Li²⁺ in a spherical cavity with a Robin wall: Temple and Lehmann bounds

In atomic units, H = −½∇² − 3/r acts in the 3D continuum region r < 0.5, with ∂ψ/∂r = −0.25ψ at r = 0.5. Enclose E, the lowest level with ℓ = 0. Levels are counted within that sector.

Bounds, including intermediate ones, are rounded outwards (lower ones down, upper ones up). Gaps and percentages come from the printed numbers.

If E < ρ ≤ E₂, the second level, then (H − E)(H − ρ) ≥ 0. That gives Temple's E ≥ ⟨H⟩ − variance/(ρ − ⟨H⟩) whenever ⟨H⟩ < ρ. A polynomial with one node whose local energy Hψ/ψ is proved to exceed 23 shows that E₂ does too. Take ρ = 23.

Put r = ½x and write the radial function as f(x). On 0 < x < 1,
  Hf = [−2x f″ − 4f′ − 6f]/x.
The measure is x² dx, and f needs f′(1) = −(1/8)f(1). The first three basis functions are
  f₁ = 9 − x,  Hf₁ = −50/x + 6
  f₂ = 17x − 9x²,  Hf₂ = −68/x + 6 + 54x
  f₃ = 25x² − 17x³,  Hf₃ = −300 + 258x + 102x²
i, j | ⟨fᵢ, fⱼ⟩ | ⟨fᵢ, Hfⱼ⟩ | ⟨Hfᵢ, Hfⱼ⟩
1, 1 | 227/10 | −1151/6 | 2212
1, 2 | 403/20 | −2342/15 | 2239
2, 2 | 643/35 | −3451/30 | 12626/5
1, 3 | 373/21 | −259/2 | 9172/5
2, 3 | 2777/168 | −3043/35 | 10909/5
3, 3 | 3817/252 | −1513/28 | 92088/35

Alone, f₁ has ⟨H⟩ = −5755/681 ≈ −8.451 and variance 26.03. Subtracting 26.03/31.45 ≈ 0.828 gives E ≥ −9.279.
The 2×2 secular equation 3425ε² − 48740ε − 718788 = 0 has roots −9.0244 and 23.256 (rounded up), so E ≤ −9.0244. Lehmann's vector, which maximizes the Temple bound, is near
  f = 4f₁ − 3f₂ = 36 − 55x + 27x²,
  Hf = 4/x + 6 − 162x,
with ⟨H⟩ = −75061/9438 ≈ −7.9531 and variance 34.268. Subtracting 34.268/30.953 ≈ 1.1071 gives E ≥ −9.07.
The 3×3 secular equation ε³ − 120.683ε² + 1296.54ε + 22315.0 ≈ 0 has roots −9.0381, 23.173 and 106.55 (rounded up), so E ≤ −9.0381. Lehmann's vector is near
  f = 11f₁ − 8f₂ + f₃ = 99 − 147x + 97x² − 17x³,
  Hf = −6/x − 282 − 174x + 102x²,
with ⟨H⟩ ≈ −8.9013 and variance 4.399. Subtracting 4.399/31.90 ≈ 0.1379 gives E ≥ −9.040.

More polynomials close the gap, which is given relative to Δ = E₂ − E ≈ 32.1:
functions | Ritz upper | Temple with Ritz's vector | Lehmann lower | gap/Δ | seconds
1 | −8.45 | −9.28 | −9.28 | 0.026 | 0.002
2 | −9.024 | −9.121 | −9.058 | 0.0011 | 0.003
3 | −9.03815 | −9.04667 | −9.03915 | 3.1e-5 | 0.003
4 | −9.03874 | −9.03892 | −9.03885 | 3.4e-6 | 0.004
6 | −9.038748773 | −9.038748805 | −9.038748791 | 5.6e-10 | 0.006

At ρ = 23, raising the lower bound from −9.03915 to −9.038748791 closes 40% of the 3-function gap.

Local-energy bounds on the same level with ∂ψ/∂r = −σψ at r = 0.5:
σ | lower | upper
0 | −9.625 | −9.624
2 | −5.814 | −5.813
20 | 1.648 | 1.649
∞ (ψ = 0) | 3.933 | 3.934
The level crosses zero between σ = 2 and 20.